A donor in a parabolic dot and a magnetic field

The confinement has ω_x = 1, ω_y = 1 and ω_z = 1, and B = 1 lies along z. In effective atomic units and without spin, H = ½(p + A)² + ½x² + ½y² + ½z² − 1/r, with A = (−½y, ½x, 0). Enclose E, the lowest level with L_z = m = −2 and odd parity under z → −z, in the 3D continuum.

Bounds, including intermediate ones, are rounded outwards (lower ones down, upper ones up). Gaps and percentages come from the printed numbers.

In this sector H = H₀ − 1/r with H₀ = ½p² + 0.625ρ² + ½z² − 1, where ρ² = x² + y². Its transverse frequency is 1.118. Its spectrum in the sector starts at E₀ = 3·1.118 + 1.5·1 − 1 ≈ 3.854.

Dropping the harmonic terms leaves the Coulomb level n = 4, so E ≥ −1/32 − 1. By the diamagnetic inequality in the half-space z > 0, 0.12(p + A)² − 1/r ≥ −0.125/0.24. The rest of H is at least 3.4006, so E ≥ 2.8797. The tangent 0.625ρ² ≥ 2.2297 − 1.98875/ρ² turns |m| = 2 into 0.15 and n into 2.15, so dropping the well in z, E ≥ 1.1215. Giving 0.055p² to the attraction puts its level n = 4 at −0.03125/0.11. Then H₀ − 0.055p² starts at 4.8541·√0.89 − 1 ≥ 3.5793. Together, E ≥ 3.2952. From above, the trial function r³ e^(−λr) with nℓ = 4f has ⟨H⟩ = 0.5λ² − 0.25λ − 1 + 13.125/λ², and λ = 2.3 gives E ≤ 3.5511.

To prove E ≥ ε, show that H − ε has no negative eigenvalue. For a share t of the kinetic energy, write H − ε = [t(p² + λ²)/2 − 1/r] + W. The bracket is diagonal in the Sturmians, which are Coulomb functions with the common exponent λ and ⟨1/r⟩ = 1. Its entries are tλn − 1, with n = radial nodes + ℓ + 1, so only the first few are negative. If W ≥ 0, then W ≥ WP(PWP)⁻¹PW for any projector P (Aronszajn), and with P on a few Sturmians that leaves a finite matrix. For one function φ, with w = ⟨s, Wφ⟩ on each Sturmian s, the determinant changes sign, so that one negative eigenvalue is lifted, if ⟨φ, Wφ⟩ + Σw²/(tλn − 1) < 0. Sturmians left out of a table have w = 0.

Take t = 0.09722, λ = 2.5 and ε = 3.3079. Then H₀ − 0.04861p² starts at 4.8541·√0.90278 − 1 ≥ 3.6121. That is at least ε + tλ²/2 = 3.6117125, so W ≥ 0. For the single Sturmian φ with nℓ = 4f,
  Wφ = [9.0278/r − 7.4329 + 0.625ρ² + ½z²]φ.
The table has each operator's element between s and φ at λ = 1. By scaling, w is their sum with the weights −7.4329/2.5 = −2.97316, 0.625/2.5³ = 0.04 and 0.5/2.5³ = 0.032, plus 9.0278 for s = φ.
s (nℓ) | overlap | ρ² | z² | w | tλn − 1 | w²/(tλn − 1)
4f | 4 | 60 | 30 | 0.49516 | −0.0278 | −8.8195
5f | −√2 | −45√2 | −45√2/2 | 0.64087 | 0.21525 | 1.9081
6f | 0 | 30 | 15 | 1.6800 | 0.4583 | 6.1584
6h | 0 | −12√5 | 12√5 | −0.21466 | 0.4583 | 0.10054
7f | 0 | −√30 | −√30/2 | −0.30672 | 0.70135 | 0.13414
7h | 0 | 2√15 | −2√15 | 0.061968 | 0.70135 | 0.0054752
The last column and ⟨φ, Wφ⟩ = 0.49516 add up to −0.018 < 0. That lifts the bracket's only negative entry, so E ≥ 3.3079.

Now P takes all Sturmians with n ≤ N. The upper bound is Rayleigh–Ritz's in the same shells, with its own λ, and both are checked in interval arithmetic.
N | functions | λ | t | lower | upper | gap/binding | seconds, given λ
4 | 1 | 2.6 | 0.093 | 3.308 | 3.56 | 0.46 | 0.009
5 | 2 | 3.5 | 0.0635 | 3.3085 | 3.378 | 0.13 | 0.01
6 | 4 | 2.8 | 0.08499 | 3.3100 | 3.337 | 0.050 | 0.01
8 | 9 | 2.8 | 0.08496 | 3.31026 | 3.3133 | 0.0056 | 0.01
10 | 16 | 4 | 0.05199 | 3.310257 | 3.31059 | 6.1e-4 | 0.02
13 | 30 | 4 | 0.05199 | 3.310285 | 3.3103036 | 3.4e-5 | 0.02
17 | 56 | 5 | 0.036 | 3.31030130 | 3.31030147 | 3.1e-7 | 0.01
λ and t are only roughly tuned in each row, so a row can do worse than an earlier bound. With E₀ ≈ 3.854101966, the binding energy obeys 0.54380049 ≤ E₀ − E ≤ 0.54380067, and relative gaps use its lower end. The earlier lower bounds fall short of the best upper one by 798% (free atom), 79% (diamagnetic inequality), 403% (tangent), 2.8% (shared kinetic energy) and 0.44% (one-function projection). For a host like InAs (mass 0.023, permittivity 15) the energy unit is 2.78 meV, so this level lies about 1.51 meV below E₀ at 0.553 T.

Keeping only the lowest angular momenta, at N = 13 and the same λ, with t searched afresh:
max ℓ | its weight in ψ at N = 17 (uncertified) | lower | upper
3 | 0.9974 | 3.31021 | 3.3159
5 | 0.0025 | 3.310276 | 3.310322
7 | 4.2e-6 | 3.310285 | 3.3103037
9 | 5.9e-9 | 3.310285 | 3.3103036

The best Ritz function's moments (uncertified), with the first trial's in brackets, are ⟨1/r⟩ ≈ 0.553 (0.575), ⟨ρ²⟩ ≈ 2.54 (2.84) and ⟨z²⟩ ≈ 1.41 (1.42).

Varying a factor on the confining frequencies:
factor | E₀ | binding at least | at most
0.3 | 1.199 | 0.35694 | 0.35695
0.7 | 2.631 | 0.47032 | 0.47034
1 | 3.854 | 0.54380 | 0.54381
1.4 | 5.560 | 0.63120 | 0.63126

The sector's lowest level of H + gρ² is concave in g, and its slope is the mean ⟨ρ²⟩. So the chords between lower bounds at ±g and E ≤ 3.31030147 enclose that mean.
g | lower at g | lower at −g | mean ≥ | ≤
0.2 | 3.78538100 | 2.75526248 | 2.37 | 2.78
0.02 | 3.36079632 | 3.25903132 | 2.524 | 2.564
0.002 | 3.31538508 | 3.30520977 | 2.5418 | 2.5459
The magnetic moment is −dE/dB = 1 − 0.25⟨ρ²⟩, so it lies between 0.3635 and 0.3646.